Bose–Bose mixture on the honeycomb lattice at filling 1/2 + 1/2

Each site of the infinite honeycomb lattice holds any number of bosons a and b, with n = n_a + n_b. A site has 3 neighbours.
H = −Σ_⟨ij⟩ K_ij + Σ u_i, with K_ij = a_i†a_j + b_i†b_j + h.c. and u = 10n_a(n_a − 1) + 10n_b(n_b − 1) + 15n_a n_b.
Bound e, the lowest energy per site at mean density ⟨n_a⟩ = 1/2 and ⟨n_b⟩ = 1/2.

Bounds and percentage ranges are rounded outwards (lower ends down, upper ends up). Gaps and other percentages come from the printed numbers.

Anderson's bound writes H as a sum of overlapping cluster Hamiltonians h, each at least its lowest level. A chemical potential handles the density: replacing u by v = u − n shifts e by −1. Each h conserves N = Σ n, so small N can be diagonalized (levels at or near the minimum are rounded down, to certified floors). For the tail of large N, h is bounded by a sum of one-site floors, since ±K_ij ≤ n_i + n_j, and minimizing over the composition gives u ≥ (35/4)n² − 10n. Of the coefficients of n_a and n_b, the lower is used for n.
A bond has h = −K₁₂ + (1/3)(v₁ + v₂). On |a, b⟩, |ab, 0⟩ (symmetrized) it is [−2/3, −2; −2, 13/3]. For N = 0…2 the lowest levels, with their (N_a, N_b), are 0, −1.333 (1, 0), −1.3683 (1, 1). For whole n the floor is (35/12)n² − (14/3)n ≥ 5n − 23/3 on each end, so h ≥ 5N − 46/3, which is at least −0.3334 from N = 3 on. So e ≥ 1 + 3/2 × (−1.3683) ≥ −1.053.

For the star of bonds around a site, let h be 0.76u − 4.96n at the centre, plus the mean of 0.24u − 0.25n_a − 0.24n_b − 1.5K over its 3 neighbours. For N = 0…7 the lowest levels, with their (N_a, N_b), are 0, −5.109 (1, 0), −5.519 (1, 1), −5.71 (2, 1), −5.7223 (2, 2), −4.944 (3, 2), −3.921 (3, 3), −2.571 (4, 3). For whole n the floor is 6.65n² − 14.06n ≥ 2n − 9.41 on the centre and 0.7n² − (83/60)n ≥ 2n − 119/30 on each of 3 tips, so h ≥ 2N − 21.31, which is at least −5.31 from N = 8 on. The stars add up to H with u replaced by u − 5.21n_a − 5.2n_b, so e ≥ 5.205 − 5.7223 ≥ −0.518.

Trial states bound e from above. The best Gutzwiller product of one-site states that was found has probabilities P(0), P(1), … ≈ 0.010, 0.981, 0.009, <0.001, … with |⟨a⟩| = 0.16 and |⟨b⟩| = 0.16. From its unrounded amplitudes, on-site energy 0.1541 and hopping −0.1568 give e ≤ −0.002. Products of clusters of 2 sites, holding 1/3 of the bonds, give −0.131. Those of 3 sites, holding 4/9 of the bonds, give −0.162. A pair gas starts from n = 1 everywhere, each boson in the same superposition, with energy 0. Exciting a bond to the normalized first-order correction to its two sites costs Δ = 16.8, with matrix element τ = 1.4√2. Let ψ be the square root of a distribution that excites disjoint bonds with weight y² each, y = 0.11. As ψ ≥ 0 and no off-diagonal element of H is positive, other hops can be dropped, and a bond that is excited with probability w adds at most w(Δ − 2τ/y). The monomer–dimer recursion gives w ≥ 0.01141. With 3/2 bonds per site that adds at most −0.328, so e ≤ −0.328.

In the table, a cluster's bonds first have equal weights within a class, each with its share of its ends. Then each u, n_a, n_b and bond gets its own weight. The chemical potential is optimized for every entry. Sectors up to the listed N are certified one by one, on symmetric states, which hold the lowest level by Perron–Frobenius. A double star is a bond and every bond that touches it. Gaps from the reweighted bounds to −0.328 are relative to T = 0.616, the size of the retained hopping energy in the pair gas.
clusters | sites | N ≤ | states in the largest sector | e ≥ (equal) | e ≥ (reweighted) | gap | seconds
bonds | 2 | 18 | 50 | −1.053 | −1.053 | 118% | 0.5
pairs of adjacent bonds | 3 | 6 | 52 | −0.723 | −0.667 | 55% | 0.2
stars | 4 | 8 | 246 | −0.577 | −0.518 | 31% | 0.6
double stars | 6 | 13 | 52388 | −0.523 | −0.442 | 19% | 140
hexagons | 6 | 11 | 9852 | −0.545 | −0.545 | 35% | 4

Once averaged over the lattice's symmetries, a state has the same ⟨n⟩, ⟨u⟩ and ⟨K⟩ throughout each class, and reweighting exploits that. The optimum of the equally weighted double stars has these uncertified averages:
part | averages | its best share of the class's u or K
α: 2 sites of degree 3 | ⟨n⟩ = 1.00, ⟨u⟩ = 0.67 | 0.87
β: 4 sites of degree 1 | ⟨n⟩ = 1.00, ⟨u⟩ = 0.36 | 0.13
1 bond α–α | ⟨K⟩ = 0.52 | 0.36
4 bonds α–β | ⟨K⟩ = 0.76 | 0.64
After reweighting, ⟨u⟩ = 0.54 on sites and ⟨K⟩ = 0.65 on bonds. Leaving the weights of n, of u or of the bonds unoptimized gives −0.473, −0.510 or −0.482. With all weights free, also making equivalent sites agree on every P(n) up to n = 4 gives −0.441. At the reweighted optimum (−0.442) the 6-site cluster has N = 6. Thus −0.441 ≤ e ≤ −0.328, and the Gutzwiller bound is too high by 52% to 72% of T.

With the hopping scaled by s, using reweighted stars:
s | e ≥ | Gutzwiller e ≤
1/4 | −0.026 | 0.000
1/2 | −0.112 | 0.000
3/4 | −0.272 | 0.000
5/4 | −0.849 | −0.155
3/2 | −1.259 | −0.464
2 | −2.259 | −1.337
As e is concave in s, the true hopping energy at s = 1 is at least (−1.259 + 0.328)/0.5 = −1.862 and at most (−0.328 + 0.112)/0.5 = −0.432.